The fifth electron miniband of a nonpolar GaN/AlGaN superlattice with eight layers in 12.8 nm

At zero in-plane momentum, an electron's envelope u(z) has H = −(d/dz) p (d/dz) + V, with p = (38.1/m) meV nm² for a relative mass m. These model layers repeat without end:

layer | material | d (nm) | V (meV) | m
1 | Al0.5Ga0.5N | 0.5 | 850 | 0.26
2 | GaN | 1.5 | 0 | 0.2
3 | Al0.25Ga0.75N | 0.5 | 400 | 0.23
4 | GaN | 2.5 | 0 | 0.2
5 | Al0.5Ga0.5N | 1 | 850 | 0.26
6 | GaN | 3 | 0 | 0.2
7 | Al0.5Ga0.5N | 0.8 | 850 | 0.26
8 | Al0.1Ga0.9N | 3 | 160 | 0.21

Enclose miniband 5 for all Bloch vectors, in meV.

All bounds are rounded outwards (lower ones down, upper ones up). Widths, gaps and percentages come from the printed bounds.

A free (Neumann) cut lets u jump, so it can only lower the levels. A hard (Dirichlet) one forces u = 0, and can only raise them. Neither leaves any dependence on the Bloch vector. Cutting all eight interfaces leaves boxes with levels V + p(jπ/d)², from j = 0 if free and j = 1 if hard. Here p ≈ 146.54, 190.5, 165.65, 190.5, 146.54, 190.5, 146.54, 181.43 and pπ²/d² ≈ 5785, 835.6, 6540, 300.8, 1446, 208.9, 2260, 199.0. Rounded outwards, the free levels start 0, 0, 0, 160, 208, 300 and the hard ones 209, 301, 359, 836, 836, 956.

Cutting through the middles of layers 1, 3, 5 and 7 leaves four wells.

between layers | lowest free levels ≥ | lowest hard levels ≤
1 and 3 | 125.9, 747.7 | 443.2, 1793.4
3 and 5 | 85.1, 414.6 | 181.1, 726.7
5 and 7 | 98.0, 386.3, 840.9 | 126.9, 509.1, 1149.0
7 and 1 | 235.0, 480.5 | 292.3, 690.6

Sorted, these put miniband 5 in [386.3, 509.1] and miniband 6 above 414.6, which doesn't separate them.

Each level is certified by a count. A layer's solution with end values u and w gives ⟨H − E⟩ = a(u² + w²) − 2buw, where q = √(|E − V|/p), a = pq cot qd and b = pq/sin qd (hyperbolic if E < V). Adding these forms gives an exact Schur complement, a cyclic matrix in which neighbouring interfaces couple by −b (the last by +b if u is antiperiodic). So the levels below E number Σ ⌊qd/π⌋, over layers with E > V, plus that matrix's negative pivots (Wittrick–Williams).

By Floquet theory the bottom of miniband 5 is the fifth periodic level. At E = 426.7, with p and q unrounded in the later columns:

layer | E − V | q | qd | a | b
1 | −423.3 | 1.6996 | 0.850 | 360.448 | 260.563
2 | 426.7 | 1.4966 | 2.245 | −227.808 | 364.942
3 | 26.7 | 0.4015 | 0.201 | 326.842 | 333.540
4 | 426.7 | 1.4966 | 3.742 | 416.761 | −504.952
5 | −423.3 | 1.6996 | 1.700 | 266.269 | 94.179
6 | 426.7 | 1.4966 | 4.490 | 64.506 | −292.314
7 | −423.3 | 1.6996 | 1.360 | 284.209 | 136.912
8 | 266.7 | 1.2124 | 3.637 | 406.787 | −462.453

From the interface before layer 1, the diagonal is 767.235, 132.640, 99.034, 743.603, 683.030, 330.775, 348.715, 690.996 and the corner entry 462.453. These rounded entries have pivots 767, 44.1, −2918, 782, 357, 306, 69.4, 1.3, of the same signs as the exact ones, so the count is 3 + 1 = 4 and the bottom is above 426.7.

The top of miniband 5 is the fifth antiperiodic level. At E = 436:

layer | E − V | q | qd | a | b
1 | −414 | 1.6808 | 0.840 | 359.03 | 261.22
2 | 436 | 1.5128 | 2.269 | −242.00 | 376.32
3 | 36 | 0.4662 | 0.233 | 325.28 | 334.32
4 | 436 | 1.5128 | 3.782 | 386.65 | −482.24
5 | −414 | 1.6808 | 1.681 | 264.00 | 95.03
6 | 436 | 1.5128 | 4.539 | 50.61 | −292.61
7 | −414 | 1.6808 | 1.345 | 282.21 | 137.74
8 | 276 | 1.2334 | 3.700 | 358.05 | −422.22

From the interface before layer 1, the diagonal is 717.08, 117.03, 83.28, 711.93, 650.65, 314.61, 332.82, 640.26 and the corner entry −422.22. These rounded entries have pivots 717, 21.9, −6392, 729, 332, 287, 34.9, −1.5, of the same signs as the exact ones, so the count is 3 + 2 = 5 and the top is below 436.

Bisecting on the same count gives the levels for each choice of cut:

cut at | bottom ≥ | top ≤ | excess over the last row's width | time
every interface | 208 | 836 | 6711% | –
every barrier | 386.3 | 509.1 | 1232% | 0.9 s
middle of layer 1 only | 425.3 | 436.1 | 17% | 0.1 s on average
middle of layer 2 only | 307 | 494 | 1928% | –
middle of layer 3 only | 413.5 | 436.2 | 146% | –
middle of layer 4 only | 307 | 515 | 2156% | –
middle of layer 5 only | 412.7 | 457.4 | 385% | –
middle of layer 6 only | 286 | 437 | 1538% | –
middle of layer 7 only | 405.5 | 469.5 | 594% | –
middle of layer 8 only | 299 | 516 | 2254% | –
no cut | 426.75 | 435.97 | – | 0.1 s

The free cut in layer 7 loses about 21 at the bottom. Adding γu² just after it and subtracting γu² just before it changes nothing in the uncut crystal, but makes the bound 419.51 at γ = −84, 426.74 at γ = −170 and 335.24 at γ = −340 meV nm. These γ are chosen from the uncut crystal's edge state, as about half, once and twice its p(du/dz)/u ≈ −168 there.

With no cut, the bottom is also at most 426.76 and the top at least 435.96, so the width lies in [9.20, 9.22]. Miniband 4 ends in [286.40, 286.41], so the gap below lies in [140.34, 140.36]. Miniband 6 starts in [522.43, 522.44], so the gap above lies in [86.46, 86.48].